Moment hierarchy for the transverse-field Ising antiferromagnet on the line graph of the Cairo pentagonal lattice, J = (1, 1, 1, 1), h = 0.5

Spins 1/2 with Pauli matrices X, Y, Z sit on the infinite line graph of the Cairo pentagonal lattice (a site on each of its bonds, with two sites joined if those bonds meet). Its 2D cell has ten sites (A1 to A8, B1, B2), and B2(−1,0) is B2 shifted by (−1,0) cells. Each cell's 24 bonds form four symmetry classes:
class 1, J₁ = 1: A1–A5, A1–A8, A2–A3, A2–A6, A3–A4, A4–A6, A5–A7, A7–A8 (making squares)
class 2, J₂ = 1: A1–A7, A2–A4, A3–A6, A5–A8 (making dimers)
class 3, J₃ = 1: A1–B1, A2–B1, A3–B2(−1,0), A4–B1(0,−1), A5–B2, A6–B2, A7–B1(1,0), A8–B2(0,1) (making four-arm stars)
class 4, J₄ = 1: A1–A2, A3–A5(−1,0), A4–A7(−1,−1), A6–A8(0,−1) (making dimers)
H = Σ J ZᵢZⱼ − h Σ Xᵢ counts each bond once, with h = 0.5. Bound the ground-state energy per site, e.

Bounds and proved ranges are rounded outwards (lower ends down, upper ends up), and a tiny safety margin can shift even round values. Gaps and percentages come from the printed numbers.

Let z₁, z₂, z₃, z₄ be the means of ⟨ZZ⟩ over each class and x(A), x(B) those of ⟨X⟩ over each letter's sites. Then e = 0.8 z₁ + 0.4 z₂ + 0.8 z₃ + 0.4 z₄ − 0.4 x(A) − 0.1 x(B). A site's X term anticommutes with its half of its bonds, of norm 2.5 at an A site and 2 at a B site. Their squares add, so e ≥ −(4/5)√(0.5² + 2.5²) − (1/5)√(0.5² + 2²) ≥ −2.4520.

Any state bounds e from above. These repeat a unit along the given cell vectors, perhaps with commuting or disjoint gates on top, so that interval arithmetic can evaluate them on the infinite lattice.
optimized unit | repeated by | e ≤
ten unentangled spins | (1,0) (0,1) | −0.95 + 10⁻⁶
ten spins with 24 commuting gates exp(−iθSᶻSᶻ), one a bond, in local axes | (1,0) (0,1) | −0.9647
one 16-site and one 4-site cluster | (1,1) (1,−1) | −0.9608
one 16-site and one 4-site cluster joined by five 4-site gates | (1,1) (1,−1) | −0.9732

The matrix ⟨P†Q⟩ over any list of operators is positive semidefinite in every state. A ground state averaged over symmetries keeps its energy, so entries can be equated under translations and 8 point operations, and many vanish or coincide by spin symmetries and time reversal. Optimizing over the remaining entries, or moments, is a semidefinite program, whose dual certificate is verified in interval arithmetic. Lists are centred on A1 and B1, with 1 included, and reach is the sum of an operator's sites' distances from the centre, in bonds. For example, with A1, A5, A7, B1 as sites 0 to 3, the matrix's real part includes
P \ Q | Z₀ | Z₁ | Z₂ | Z₃ | iY₀
Z₀ | 1 | z₁ | z₂ | z₃ | x(A)
Z₁ | z₁ | 1 | z₁ | ⟨Z₁Z₃⟩ | 0
Z₂ | z₂ | z₁ | 1 | ⟨Z₂Z₃⟩ | 0
Z₃ | z₃ | ⟨Z₁Z₃⟩ | ⟨Z₂Z₃⟩ | 1 | 0
iY₀ | x(A) | 0 | 0 | 0 | 1

rung | operators added (how many at each centre) | moments | e ≥ | relative gap to −0.9732 | seconds
1 | X, Y, Z to reach 1 (18+15); H's own bond strings to reach 1 (5+4) | 57 | −1.1252 | 16% | <0.1
2 | X, Y, Z to reach 2 (51+51); H's own bond strings to reach 4 (29+32) | 424 | −1.0580 | 8.7% | 0.2
3 | other Pauli strings on bonds to reach 2 (72+48) | 1286 | −1.0116 | 3.9% | 1
4 | X, Y, Z to reach 3 (102+99); H's own bond strings to reach 6 (66+60); other Pauli strings on bonds to reach 3 (160+144) | 4293 | −1.0064 | 3.4% | 24

Starting from rung 3's −1.0116, each group of operators is either dropped or extended by one shell, and the extensions' gains were used to choose rung 4:
operators | e ≥ if dropped | next reach (how many) | moments | e ≥ if extended
X, Y, Z | −1.0301 | 3 (102+99) | 1943 | −1.0098
H's own bond strings | −1.0721 | 5 (52+52) | 1646 | −1.0116
other Pauli strings on bonds | −1.0580 | 3 (160+144) | 2860 | −1.0076
Dropping H's own bond strings costs most, 0.0605 or 158% of that rung's gap. Of the extensions that were run, that of other Pauli strings on bonds gains most, 0.004 or 10% of that rung's gap.

Rung 4 raises the −2.4520 found by hand to −1.0064, with a separate certificate that isn't printed. So −1.0064 ≤ e ≤ −0.9732, which is 0.0232 to 0.0564 below the unentangled state's −0.95. Diagonalizing 10 sites with periods (1,0) (0,1) gives an uncertified −0.9916. Minimizing and maximizing a mean under rung 3 and e ≤ −0.9732 bounds it too.
symmetry-averaged mean | rung 4, uncertified | best trial state | proved range
z₁ | −0.259 | −0.066 | −0.900 to 0.013
z₂ | −0.296 | −0.710 | −0.935 to 0.877
z₃ | −0.279 | −0.147 | not run
z₄ | −0.398 | −0.647 | not run
x(A) | 0.572 | 0.443 | not run
x(B) | 0.696 | 0.832 | 0.144 to 0.995
ZZ on A1–B2 (2 steps) | 0.064 | not run | −0.410 to 0.668
ZZ on A1–A4(0,1) (2 steps) | 0.090 | not run | −0.907 to 0.920
ZZ on A1–A5(−1,0) (3 steps) | −0.109 | not run | −0.919 to 0.751
ZZ on A1–A3(0,1) (3 steps) | −0.091 | not run | not run
ZZ on A1–B2(−1,1) (4 steps) | 0.046 | not run | not run

At other values of h, rung 3 and a state with commuting gates, its repeating unit and angles chosen afresh for each row, give these bounds, beside some of the rung's uncertified means:
h | e ≥ | e ≤ | relative gap | x(A) | x(B) | ZZ on A1–B2
0.1 | −0.8239 | −0.8226 | 0.16% | 0.12 | 0.95 | 0.01
0.3 | −0.9015 | −0.8832 | 2.1% | 0.42 | 0.75 | 0.06
0.7 | −1.1419 | −1.0695 | 6.8% | 0.68 | 0.73 | 0.08
0.9 | −1.2866 | −1.2196 | 5.5% | 0.75 | 0.77 | 0.07
1.3 | −1.6068 | −1.5670 | 2.5% | 0.84 | 0.85 | 0.04